Boundary terms in a cluster bound for the site-dependent Hubbard model on the honeycomb lattice at n = 1

Spin-½ electrons move on an infinite two-dimensional lattice with sites A and B in each cell. Each cell's bonds, with the far end's cell offset in brackets, are A–B, B–A(1,0), B–A(0,1). Each site has three bonds.

  H = −Σ_bonds t T_ij + Σ_sites (U/2) q_i²,

with T_ij = Σ_σ (c†_iσ c_jσ + h.c.) and q_i = n_i − 1. Here t = 1; U = 0 on A; U = 4 on B. There is n = 1 electron per site, and e is the ground-state energy per site.

Take the cluster A01 B01 A02 B10 A11 B11, with sites numbered 1 to 6 in that order. Sites are named by position, so B10 is site B of cell (1,0). Which equalities between the means of equivalent operators raise its lower bound on e most, starting from equal weights?

Bounds are rounded outwards (lower ones down, upper ones up). Gaps and percentages come from the printed numbers.

Averaging a ground state over the lattice's symmetries keeps its energy and gives equivalent terms equal means. So if a cluster operator h has the same total coefficient, for each type of term, as one cell of H, then 2e = ⟨h⟩, which is at least the lowest level λ of h over all sectors of particle number and Sᶻ. Particle–hole symmetry makes a chemical potential unnecessary. A cluster's means refer to the lowest state of h, or to a mixture if there are several. The cluster has the bonds 12 23 25 45 56. Equal weights give
  h = −0.6(T_12 + T_23 + T_25 + T_45 + T_56) + (2/3)(q_2² + q_4² + q_6²),
and e ≥ −1.4465. The largest sector has 400 states. Some of the means that should agree are (uncertified)
  q_2² 0.416, q_4² 0.241;
  T_12 1.306, T_25 0.682, T_45 1.262.

Upper bounds come from trial states. Uncorrelated sites, filled at random so as to minimize just the on-site terms, have energy 0. A Hartree–Fock state with no appreciable local spins and about equal densities on equivalent sites gives e ≤ −1.0744. Separate strips holding 11/12 of the bonds, in matrix-product states of bond dimension 50, give e ≤ −0.9138. A gap is the distance from a lower bound to −1.0744, relative to the energy 1.0744 gained over the uncorrelated sites.

If operators F and G are equivalent in the lattice, a multiple of F − G may be added to h, and the best one forces ⟨F⟩ = ⟨G⟩. Below, operators are averaged over the permutations generated by (4 6) and (1 3). We write S_i for the spin at i, P_ij = c†_i↑ c†_i↓ c_j↓ c_j↑ + h.c., X_ij = Σ_σ (c†_iσ c_jσ + h.c.)(n_i,−σ − ½), Y_ij = Σ_σ (c†_iσ c_jσ + h.c.)(n_i,−σ − n_j,−σ)² and S_ij = ½ c†_i σ c_j + h.c. (σ being the Pauli matrices). For the five types of operator whose means disagree most, among simple ones on up to three orbitals, imposing just the most violated relation gives
  Y_45 − Y_25, with mean 0.646: e ≥ −1.3864;
  T_12 − T_25, with mean 0.624: e ≥ −1.3911;
  q_2² T_45 − q_4² T_25, with mean 0.374: e ≥ −1.3530;
  q_1² T_23 − q_1² T_25, with mean 0.324: e ≥ −1.4429;
  S_2·S_15 − S_2·S_13, with mean 0.194: e ≥ −1.4262.
Each step below makes such trials and keeps the best, reoptimizing all coefficients. An arrow is a translation, and ~ another symmetry.
step | F | G | their sites | ⟨F⟩, ⟨G⟩ before | both after | lower bound | its rise as a share of the starting gap
1 | q_2² T_45 | q_4² T_25 | B01 B10 A11 ~ B10 B01 A11 | 0.522, 0.148 | 0.365 | −1.3530 | 25%
2 | X_46 | X_42 | B10 B11 ~ B10 B01 | 0.232, −0.057 | 0.008 | −1.3227 | 8.1%
3 | S_2·S_5 | S_1·S_2 | B01 A11 ~ A01 B01 | −0.110, −0.198 | −0.156 | −1.3131 | 2.6%
4 | P_15 | P_13 | A01 A11 ~ A01 A02 | −0.016, −0.201 | −0.033 | −1.3118 | 0.3%
5 | S_2·S_15 | S_2·S_13 | B01 A01 A11 ~ B01 A01 A02 | −0.301, −0.356 | −0.319 | −1.3087 | 0.8%
6 | q_2² T_45 | q_4² T_56 | B01 B10 A11 ~ B10 A11 B11 | 0.389, 0.348 | 0.390 | −1.3063 | 0.6%
7 | X_42 | X_24 | B10 B01 ~ B01 B10 | 0.022, −0.001 | 0.005 | −1.3045 | 0.5%
8 | Y_45 | Y_25 | B10 A11 ~ B01 A11 | 0.745, 0.734 | 0.741 | −1.3044 | 0.03%
9 | q_4² S_5·S_6 | q_2² S_4·S_5 | B10 A11 B11 ~ B01 B10 A11 | −0.053, −0.058 | −0.056 | −1.3039 | 0.1%
10 | S_2·S_4 | S_4·S_6 | B01 B10 ~ B10 B11 | 0.003, −0.009 | 0.001 | −1.3038 | 0.03%
11 | q_1² T_25 | q_5² T_12 | A01 B01 A11 ~ A11 A01 B01 | 0.522, 0.504 | 0.504 | −1.3038 | 0%

At step 2 the largest mismatch, 0.313 between Y_45 and Y_25, would have gained 0.0164, against 0.0303 for the one kept. Steps 1, 2, 3, 4, 5, 6, 7, 8, 9, 10 and 11 bring in operators that h did not contain. Rounded to three decimals, which removes steps 4 and 11, the final certificate adds to h
  0.333(q_2² T_45 − q_4² T_25) + 0.17(X_46 − X_42) + 0.623(S_2·S_5 − S_1·S_2) + 0.312(S_2·S_15 − S_2·S_13) + 0.18(q_2² T_45 − q_4² T_56) + 0.297(X_42 − X_24) + 0.01(Y_45 − Y_25) + 0.462(q_4² S_5·S_6 − q_2² S_4·S_5) + 0.063(S_2·S_4 − S_4·S_6).
With 0, 1, 2, … electrons the lowest levels are about 2.00, 0.30, −1.58, −2.25, −2.607, −2.608, −2.608, −2.608, −2.607, −2.25, −1.58, 0.30, 2.00. The proved minimum gives e ≥ −2.6076/2 = −1.3038.

Optimizing the weights of H's terms imposes 3 relations and gives −1.3028. Whole families, with R_kij = c†_k↑ c†_k↓ (c_i↓ c_j↑ + c_j↓ c_i↑) + h.c., add next to nothing to that. The trials were of q_i², q_i q_j, S_i·S_j, P_ij, X_ij, Y_ij, q_i² q_j², q_k T_ij, S_k·S_ij, R_kij, q_k² T_ij and q_k² S_i·S_j, alone and in combination.

The gap 0.2284 of the best bound splits among the terms of H by the difference of their uncertified means:
term | coefficient per site | mean in the bound | in the best trial state | part of the gap
q_i² on B | 1 | 0.361 | 0.500 | 0.139
T_ij | −1.5 | 1.109 | 1.050 | 0.089

Result: −1.3028 ≤ e ≤ −1.0744, a gap of 21%. The lower bound comes from optimizing the weights of H's terms, by a separate certificate that is not shown.